Masses 1, 4 and 5 with charges 2, 1 and 2 in a 2D trap, at coupling 0.2

In the 2D continuum (ħ = 1), with no exchange symmetry imposed,
H = p₁²/2 + p₂²/8 + p₃²/10 + r₁² + r₂²/2 + r₃² + 0.4/r₁₂ + 0.8/r₁₃ + 0.4/r₂₃.
Bound the lowest energy E.

Final and intermediate bounds are rounded outwards (lower ones down, upper ones up), with their coefficients rounded in the safe direction. Gaps come from the printed bounds.

1. No repulsion. Dropping the positive repulsion leaves independent oscillators, so E ≥ (√2 + 1/2 + √10/5) ≥ 2.546.

2. Tangents. By convexity in r², g/r ≥ 3g/(2d) − gr²/(2d³):
d = 1.3: 0.4/r₁₂ ≥ 0.4615 − 0.183r₁₂²/2
d = 1.2: 0.8/r₁₃ ≥ 1 − 0.463r₁₃²/2
d = 1.1: 0.4/r₂₃ ≥ 0.5454 − 0.301r₂₃²/2
The potential is then at least 2.0069 + Σ Kᵢⱼrᵢ·rⱼ/2, with K = [1.354, 0.183, 0.463; 0.183, 0.516, 0.301; 0.463, 0.301, 1.236].

3. A sum of squares. For symmetric B and the mass matrix M, Σ ‖(∇ⱼ + (Br)ⱼ)ψ‖²/(2mⱼ) ≥ 0 says that the kinetic energy plus r·BM⁻¹Br/2 is at least Σ Bᵢᵢ/mᵢ. B = [1.15, 0.11, 0.28; 0.11, 1.38, 0.33; 0.28, 0.33, 2.37] leaves
K − BM⁻¹B = [0.012795, 0.00007, −0.000795; 0.00007, 0.00602, −0.00007; −0.000795, −0.00007, 0.006995],
which is diagonally dominant, hence nonnegative. Dropping it, E ≥ 2.0069 + (1.15 + 1.38/4 + 2.37/5) ≥ 3.975.

4. A Gaussian trial state. In exp(−r·Cr/20), ⟨pᵢ²⟩ = Cᵢᵢ/10, and each Cartesian component has the covariance 5C⁻¹. A component of rᵢⱼ has the variance σ² = 5(C⁻¹ᵢᵢ + C⁻¹ⱼⱼ − 2C⁻¹ᵢⱼ), and ⟨1/rᵢⱼ⟩ = √(π/2)/σ. Take C = [11, 2, 4; 2, 12, 4; 4, 4, 22], whose leading minors are 11, 128, 2512, with C⁻¹ = [248, −28, −40; −28, 226, −36; −40, −36, 128]/2512.
Kinetic energy: 0.05(11 + 12/4 + 22/5) = 0.92
Trap: 5(2·248 + 226 + 2·128)/2512 ≤ 1.9467
Repulsion: √(251.2π)·(0.4/√530 + 0.8/√456 + 0.4/√426) ≤ 2.0850
So E ≤ 0.92 + 1.9467 + 2.0850 ≤ 4.952.

Result: 3.975 ≤ E ≤ 4.952. The gap is 40.6% of the trial energy's rise above step 1, 2.406.

Second case. With no exchange symmetry imposed,
H = p₁²/2 + p₂²/8 + p₃²/10 + r₁² + r₂²/2 + r₃² + 1/r₁₂ + 2/r₁₃ + 1/r₂₃.

1. No repulsion. As in the last case.

2. Tangents. By convexity in r², g/r ≥ 3g/(2d) − gr²/(2d³):
d = 1.5: 1/r₁₂ ≥ 1 − 0.297r₁₂²/2
d = 1.5: 2/r₁₃ ≥ 2 − 0.593r₁₃²/2
d = 1.4: 1/r₂₃ ≥ 1.0714 − 0.365r₂₃²/2
The potential is then at least 4.0714 + Σ Kᵢⱼrᵢ·rⱼ/2, with K = [1.11, 0.297, 0.593; 0.297, 0.338, 0.365; 0.593, 0.365, 1.042].

3. A sum of squares. B = [1.02, 0.21, 0.4; 0.21, 0.98, 0.44; 0.4, 0.44, 2.02] leaves
K − BM⁻¹B = [0.026575, −0.00385, 0.0003; −0.00385, 0.01508, −0.00456; 0.0003, −0.00456, 0.01752],
which is diagonally dominant, hence nonnegative. Dropping it, E ≥ 4.0714 + (1.02 + 0.98/4 + 2.02/5) ≥ 5.740.

4. A Gaussian trial state. Take C = [9, 2, 5; 2, 9, 4; 5, 4, 17], whose leading minors are 9, 77, 1020, with C⁻¹ = [137, −14, −37; −14, 128, −26; −37, −26, 77]/1020.
Kinetic energy: 0.05(9 + 9/4 + 17/5) = 0.7325
Trap: 5(2·137 + 128 + 2·77)/1020 ≤ 2.7255
Repulsion: √(102π)·(1/√293 + 2/√288 + 1/√257) ≤ 4.2721
So E ≤ 0.7325 + 2.7255 + 4.2721 ≤ 7.731.

Result: 5.740 ≤ E ≤ 7.731. The gap is 38.4% of the trial energy's rise above step 1, 5.185.

Third case. With no exchange symmetry imposed,
H = p₁²/2 + p₂²/8 + p₃²/10 + r₁² + r₂²/2 + r₃² + 2/r₁₂ + 4/r₁₃ + 2/r₂₃.

1. No repulsion. As in the last case.

2. Tangents. By convexity in r², g/r ≥ 3g/(2d) − gr²/(2d³):
d = 1.8: 2/r₁₂ ≥ 1.6666 − 0.343r₁₂²/2
d = 1.8: 4/r₁₃ ≥ 3.3333 − 0.686r₁₃²/2
d = 1.7: 2/r₂₃ ≥ 1.7647 − 0.408r₂₃²/2
The potential is then at least 6.7646 + Σ Kᵢⱼrᵢ·rⱼ/2, with K = [0.971, 0.343, 0.686; 0.343, 0.249, 0.408; 0.686, 0.408, 0.906].

3. A sum of squares. B = [0.94, 0.26, 0.51; 0.26, 0.67, 0.55; 0.51, 0.55, 1.68] leaves
K − BM⁻¹B = [0.01848, −0.00105, −0.00051; −0.00105, 0.008675, −0.001525; −0.00051, −0.001525, 0.005795],
which is diagonally dominant, hence nonnegative. Dropping it, E ≥ 6.7646 + (0.94 + 0.67/4 + 1.68/5) ≥ 8.208.

4. A Gaussian trial state. Take C = [9, 3, 6; 3, 6, 5; 6, 5, 14], whose leading minors are 9, 45, 369, with C⁻¹ = [59, −12, −21; −12, 90, −27; −21, −27, 45]/369.
Kinetic energy: 0.05(9 + 6/4 + 14/5) = 0.665
Trap: 5(2·59 + 90 + 2·45)/369 ≤ 4.0380
Repulsion: √(36.9π)·(2/√173 + 4/√146 + 2/√189) ≤ 6.7678
So E ≤ 0.665 + 4.0380 + 6.7678 ≤ 11.471.

Result: 8.208 ≤ E ≤ 11.471. The gap is 36.6% of the trial energy's rise above step 1, 8.925.